Lowest level of a quantum-well structure with 500 meV barriers

In this cross-section the outer rectangles reach to infinity. The inner columns are 3, 8 and 6 nm wide, and the inner rows, from the top, 8, 3 and 4 nm high.

  1    2   [3]   4    5
  6   [7]  [8]  [9]  10
[11] [12] [13] [14]  15
 16   17   18  [19]  20
 21   22   23   24   25

Brackets mark the well material, with V = 0 and effective mass m = 0.04. Elsewhere V = 500 meV and m = 0.08. Bound the lowest level E of −∇·c∇ + V in the plane, where c = (38.1/m) meV·nm², and its binding energy below the continuum of the quantum wells. Where is the coarse lower bound's slack?

Bounds, including those on the binding energy, are rounded outwards (lower ones down, upper ones up). Gaps and binding energies come from the printed bounds.

In meV and nm, c = 952.5 in the well and 476.3 outside. Motion along any one column or row costs at least that line's one-dimensional lowest level ε.

line | well widths | ε ≥
column 1, 6, 11, 16, 21 | 3 nm | 207
column 2, 7, 12, 17, 22 | 11 nm | 42.6
column 3, 8, 13, 18, 23 | unbounded | 0
column 4, 9, 14, 19, 24 | 15 nm | 26.3
column 5, 10, 15, 20, 25 | no well | 500
row 1, 2, 3, 4, 5 | 8 nm | 67.1
row 6, 7, 8, 9, 10 | 17 nm | 21.5
row 11, 12, 13, 14, 15 | unbounded | 0
row 16, 17, 18, 19, 20 | 6 nm | 97.8
row 21, 22, 23, 24, 25 | no well | 500

The outermost lines put the continuum's edge between 67.194 and 67.195. With ε as the potential along the other axis, and the smaller c throughout, the adiabatic bound is E ≥ 20.0 by columns and 33.8 by rows. Hard walls around a 17×11 nm rectangle give E ≤ 952.5×410π²/34969 ≤ 110.3, too high to show binding.

Hersch's method gives each shared border its own number p, and adds p∫ψ² over that border to the energy on one side and −p∫ψ² on the other, which changes nothing in total. Each rectangle then separates into intervals with these Robin coefficients at their ends (c∂ψ/∂n + pψ = 0), and E is at least the lowest rectangle's level. The table gives each interval's two coefficients and its ground state, with rounded constants and coordinates measured within the rectangle, and adds up the exact levels, each rounded down.

rectangle | x ends: ground state | y ends: ground state | level ≥
1 | (open, −385): exp(0.808x) | (−255, open): exp(−0.535y) | 500 − 311.3 − 136.6 = 52.1
2 | (385, −420): cosh(0.882x + 1.6) | (−190, open): exp(−0.399y) | 500 − 370.8 − 75.9 = 53.3
3 | (420, 365): sin(0.254x + 0.52) | (−110, open): exp(−0.115y) | 61.5 − 12.8 = 48.7
4 | (−365, 55): cosh(0.767(6−x) + 0.15) | (−280, open): exp(−0.588y) | 500 − 279.9 − 164.7 = 55.4
5 | (−55, open): exp(−0.115x) | (−460, open): exp(−0.966y) | 500 − 6.4 − 444.4 = 49.2
6 | (open, −460): exp(0.966x) | (−65, 255): sinh(0.107(8−y) + 0.20) | 500 − 444.4 − 5.5 = 50.1
7 | (460, −160): sin(0.135x + 0.27) | (125, 190): cos(0.182y − 0.62) | 17.2 + 31.5 = 48.7
8 | (160, 75): cos(0.159x − 0.81) | (120, 110): cos(0.161y − 0.66) | 24.0 + 24.6 = 48.6
9 | (−75, 475): sin(0.128(6−x) + 0.25) | (95, 280): sin(0.187(8−y) + 0.57) | 15.6 + 33.2 = 48.8
10 | (−475, open): exp(−0.997x) | (45, 460): sin(0.219(8−y) + 0.22) | 500 − 473.8 + 22.9 = 49.1
11 | (open, −270): exp(0.283x) | (445, 65): cos(0.364y − 0.91) | −76.6 + 126.5 = 49.9
12 | (270, −130): sin(0.0948x + 0.32) | (485, −125): sin(0.206y + 0.39) | 8.5 + 40.5 = 49.0
13 | (130, 0): cos(0.111(8−x)) | (440, −120): sin(0.200y + 0.41) | 11.7 + 38.1 = 49.8
14 | (0, 460): cos(0.197x) | (190, −95): sin(0.110y + 0.50) | 37.0 + 11.5 = 48.5
15 | (−460, open): exp(−0.966x) | (60, −45): sinh(0.0369y + 0.30) | 500 − 444.4 − 0.7 = 54.9
16 | (open, −125): exp(0.262x) | (450, −445): sinh(0.934y + 2.6) | 500 − 32.9 − 415.8 = 51.3
17 | (125, 45): cos(0.323x − 0.68) | (515, −485): sinh(1.02y + 1.8) | 500 + 49.5 − 493.9 = 55.6
18 | (−45, −140): cosh(0.303x − 0.32) | (235, −440): cosh(0.924y + 0.60) | 500 − 43.7 − 406.9 = 49.4
19 | (140, 470): sin(0.264(6−x) + 0.49) | (495, −190): sinh(0.129y + 0.25) | 66.5 − 15.9 = 50.6
20 | (−470, open): exp(−0.987x) | (315, −60): sin(0.171y + 0.25) | 500 − 463.9 + 13.8 = 49.9
21 | (open, −95): exp(0.199x) | (open, −450): exp(0.945y) | 500 − 19.0 − 425.2 = 55.8
22 | (95, 365): sin(0.473(3−x) + 0.55) | (open, −515): exp(1.08y) | 500 + 106.3 − 557.0 = 49.3
23 | (−365, −395): cosh(0.829x − 1.6) | (open, −235): exp(0.493y) | 500 − 327.7 − 116.0 = 56.3
24 | (395, 340): sin(0.373x + 0.42) | (open, −495): exp(1.04y) | 500 + 66.2 − 514.5 = 51.7
25 | (−340, open): exp(−0.714x) | (open, −315): exp(0.661y) | 500 − 242.8 − 208.4 = 48.8

Hence E ≥ 48.5, set by rectangle 14. Subdividing tightens this. Each row below uses the optimal p on its grid for the lower bound, and Rayleigh–Ritz with piecewise biquadratic functions for the upper one. Those end in exponential tails.

parts per inner side | per open side | numbers p | lower | upper | gap/binding | time
1 | 1 | 40 | 48.97 | 55.10 | 38% | 8 ms
2 | 2 | 180 | 50.35 | 51.35 | 6.2% | 20 ms
4 | 4 | 760 | 50.81 | 51.08 | 1.7% | 60 ms
8 | 8 | 3120 | 50.974 | 51.042 | 0.42% | 0.4 s
16 | 17 | 13284 | 51.021 | 51.039 | 0.11% | 4.0 s

It binds by 16.155 to 16.174 meV (the table divides by the first), where the adiabatic bound allows 33.4 and the certificate 18.7.

With undivided rectangles, the best p makes all 25 levels equal, and their Lagrange multipliers act as probabilities. On the best trial state the 25 inequalities have a total slack of 51.039 − 48.97 ≈ 2.1. The shares, uncertified, are:

rectangle | multiplier | trial probability | slack
8 | 44.6% | 46.7% | 11.4%
3 | 18.2% | 16.0% | 8.5%
9 | 16.0% | 15.8% | 9.0%
13 | 7.0% | 7.7% | 1.8%
7 | 5.1% | 5.1% | 4.1%
14 | 4.2% | 4.0% | 2.2%
19 | 1.5% | 1.2% | 3.4%
12 | 0.9% | 0.9% | 0.7%
4 | 0.6% | 0.7% | 33.2%
18 | 0.5% | 0.5% | 8.0%
2 | 0.4% | 0.5% | 11.9%
6 | 0.3% | 0.3% | 2.9%
11 | 0.2% | 0.2% | 1.6%
the other twelve together | 0.5% | 0.4% | 1.3%